Certified bond orders and charges of a C₁₂H₈ non-Kekulé diradical with two squares and one pentagon in the Hubbard model

The molecule is C₁₂H₈, with the SMILES [CH2]C([CH2])=C1C=C2C3=C(C=C3)C2=C1. Its 12 carbons, numbered in that order, have one π orbital each, and the 14 bonds are 1–2–3, 4–5–…–10, 11–12, 2–4, 4–12, 6–11, 7–10 and 8–11. The Hamiltonian is H = −t Σ hᵢⱼ + U Σ nᵢ↑nᵢ↓, where hᵢⱼ = Σσ (c†ᵢσ cⱼσ + h.c.) hops along a bond. Here t = 1 and U = 4, so energies are in units of t.

Consider the lowest state of this finite lattice model with 12 π electrons and total spin S = Sᶻ = 0, or the equal mixture if there are several. We bound its expectation values of 12 local operators X, such as h₁₂, n₄, n₁↑n₁↓ and S₁·S₂. A bond's order is ⟨hᵢⱼ⟩/2.

Bounds are rounded outwards (lower ones down, upper ones up, after a tiny safety margin that can shift even round values). Ratios and percentages come from the printed numbers.

The Hückel levels are −2.613, −2, −1.375, −0.879, −0.638, 0 (twice), 0.349, 1.204, 1.347, 2.074 and 2.532, so 12 free electrons leave an open shell, with two in the two orbitals at 0. A Lanczos vector of spin 0 over 853,776 determinants shows that the lowest singlet has ⟨H⟩ ≤ −7.0513, against −5.8609 for the best determinant found, a correlation energy of 1.1904. So that singlet's ⟨X⟩ lies between the least and greatest values over all moments that obey its ceiling on ⟨H⟩, make ⟨A†B⟩ a positive semidefinite matrix, and have ⟨A†Z⟩ = 0 for Z = Σnᵢ − 12 and the total Sᶻ and S⁺. They are also invariant under spin rotations and the four permutations of the atoms that preserve H. A and B run over 1, cᵢσ, nᵢ, nᵢ↑nᵢ↓, cᵢ↑cᵢ↓ and the spins Sᵢ and the families below, together with adjoints, spin-rotated images and i ↔ j.

level | added | moments | ⟨H⟩ ≥ | room under the ceiling | room/correlation energy | seconds for all X
1 | nᵢ↓cᵢ↑ on the 12 atoms | 324 | −8.5753 | 1.5240 | 128% | 5.1
2 | Sᶻᵢcⱼ↑ + S⁻ᵢcⱼ↓ on the 14 bonds | 721 | −7.7629 | 0.7116 | 60% | 17
3 | Sᶻᵢcₖ↑ + S⁻ᵢcₖ↓ on the 18 pairs i, k two bonds apart; c†ᵢσ cⱼσ′ and cᵢσ cⱼσ′ on the 14 bonds | 1977 | −7.4743 | 0.4230 | 36% | 190
4 | stationarity conditions, ⟨[H, A†B]⟩ = 0, true of any eigenstate, for A and B of the form cᵢ↑ or nᵢ↓cᵢ↑ | 2045 | −7.4716 | 0.4203 | 35% | 210

Each end of each interval on ⟨X⟩ has its own verified certificate.

X | level 1 | level 2 | level 3 | level 4 | symmetry-averaged trial state
h₁₂ | [−0.12, 1.42] | [0.24, 1.39] | [0.404, 1.331] | [0.530, 1.161] | 0.989
h₂₄ | [−0.77, 1.86] | [−0.29, 1.64] | [−0.068, 1.484] | [0.095, 1.321] | 0.672
h₄₅ | [−0.20, 1.42] | [0.17, 1.37] | [0.372, 1.289] | [0.463, 1.190] | 0.936
h₅₆ | [−0.22, 1.82] | [0.12, 1.64] | [0.312, 1.504] | [0.372, 1.365] | 0.784
h₇₈ | [−1.03, 1.90] | [−0.56, 1.62] | [−0.327, 1.427] | [−0.128, 1.300] | 0.410
h₁₂ − h₇₈ | [−1.36, 2.23] | [−0.89, 1.67] | [−0.633, 1.407] | [−0.444, 1.135] | 0.579
n₄ | [0.36, 1.65] | [0.58, 1.44] | [0.682, 1.323] | [0.827, 1.181] | 1.007
n₇ | [0.58, 1.40] | [0.71, 1.27] | [0.785, 1.200] | [0.866, 1.116] | 0.994
n₁↑n₁↓ | [−0.01, 0.40] | [−0.01, 0.27] | [0.000, 0.205] | [0.020, 0.164] | 0.057
n₄↑n₄↓ | [−0.01, 0.67] | [−0.01, 0.47] | [0.003, 0.366] | [0.037, 0.282] | 0.125
S₁·S₂ | [−0.75, 0.75] | [−0.56, 0.07] | [−0.462, −0.046] | [−0.397, −0.060] | −0.346
S₇·S₈ | [−0.75, 0.75] | [−0.67, 0.22] | [−0.583, 0.178] | [−0.566, 0.174] | −0.121

No level proves that bond 1–2 has a higher order than 7–8, as in the trial state. Subtracting level 4's intervals of h₁₂ and h₇₈ would give [−0.770, 1.289], 1.30 times as wide as bounding the difference itself. Stationarity narrows the intervals by 3% for S₇·S₈ up to 45% for n₄.

A worse trial state raises the ceiling. At level 3 the interval for h₇₈ then grows like this:

ceiling raised by | room | interval | width/√room
0 | 0.4230 | [−0.327, 1.427] | 2.7
0.4 | 0.8230 | [−0.645, 1.705] | 2.6
1 | 1.4230 | [−0.992, 1.917] | 2.4
6 | 6.4230 | [−2.001, 2.001] | 1.6

From the first row to the third, the width goes as the room to the power 0.42.